Proving the ground-state spin of an eight-site piece of the triangular lattice as a hopping varies

The sites, with one orbital each, lie on a triangular grid:

 1   2   3
   4   5   6   7
         8

The 12 nearest-neighbour bonds are 1–2–3, 4–5–6–7, 1–4, 2–4, 2–5, 3–5, 3–6, 5–8 and 6–8. The Hamiltonian is H = −t Σ hᵢⱼ + U Σ nᵢ↑nᵢ↓, where hᵢⱼ = Σσ (c†ᵢσ cⱼσ + h.c.) hops along a bond. Here t = 1 and U = 4, so energies are in units of t.

Let H(λ) be this Hamiltonian with the hopping on 6–8 multiplied by λ. E(S) is the finite model's lowest energy with six electrons and total spin S. Which spin is lowest at each point of 1 ≤ λ ≤ 2.4?

Lower bounds are rounded down, intervals where the spin is proved are rounded inwards, and those that contain a crossing outwards. Percentages come from the printed intervals.

Values on a grid prove nothing in between, but each E is a minimum of functions linear in λ, and so is concave. It therefore lies above the chord through any two lower bounds, between their points, and below the straight line ⟨H(λ)⟩ of any one trial state, whose slope is that state's hopping energy on the scaled bonds per unit λ. The lower bounds below come from verified Cholesky factorizations (the numbers of multiplets are 1176 for S = 0 and 1512 for S = 1; 6.1 s in all), and the lines from the lowest state at each point, rounded upwards.

λ | E(0) ≥ | line above E(0) | E(1) ≥ | line above E(1) | other spins ≥
1 | −8.2243 | −7.2451 − 0.9791λ | −8.2842 | −7.4084 − 0.8756λ | −6.8225
1.5 | −8.7884 | −6.9243 − 1.2426λ | −8.7960 | −7.0658 − 1.1534λ | −7.2283
1.6 | −8.9144 | −6.8704 − 1.2774λ | −8.9136 | −6.9977 − 1.1973λ | −7.3224
1.7 | −9.0438 | −6.8179 − 1.3093λ | −9.0354 | −6.9302 − 1.2383λ | −7.4203
2 | −9.4495 | −6.664 − 1.3927λ | −9.4236 | −6.7309 − 1.3463λ | −7.7359
2.4 | −10.0257 | −6.4604 − 1.4854λ | −9.9864 | −6.4738 − 1.4635λ | −8.2034

The lines above E(1) from λ = 1 and 1.5 meet at λ ≈ 1.23326, at a height of −8.4882. The nearest rival chord, under E(0), is at −8.4875 there and clears both ends too, so S = 1 on that whole interval. Between λ = 1.5 and 1.6, the chord under E(0) minus the line −7.0658 − 1.1534λ above E(1) goes from 0.0075 to −0.00316, which gives S = 1 from 1.5 up to 1.570. The points were chosen one at a time, each near the middle of a long stretch that was still open. Using every interval's chords and the lines from its two ends, they decide this much:

point added | proved | share of the range left open
1 and 2.4 | S = 1 on (1, 1.14); S = 0 on (2.26, 2.4) | 80%
1.5 | S = 1 on (1, 1.53); S = 0 on (2.17, 2.4) | 46%
2 | S = 1 on (1, 1.54); S = 0 on (1.82, 2.4) | 20%
1.7 | S = 1 on (1, 1.56); S = 0 on (1.63, 2.4) | 5.0%
1.6 | S = 1 on (1, 1.583); S = 0 on (1.594, 2.4) | 0.79%

The triplet and the singlet cross somewhere in 1.583 ≤ λ ≤ 1.594. At λ = 1.6 their lines' slopes are −1.1973 and −1.2774, so raising λ favours the singlet.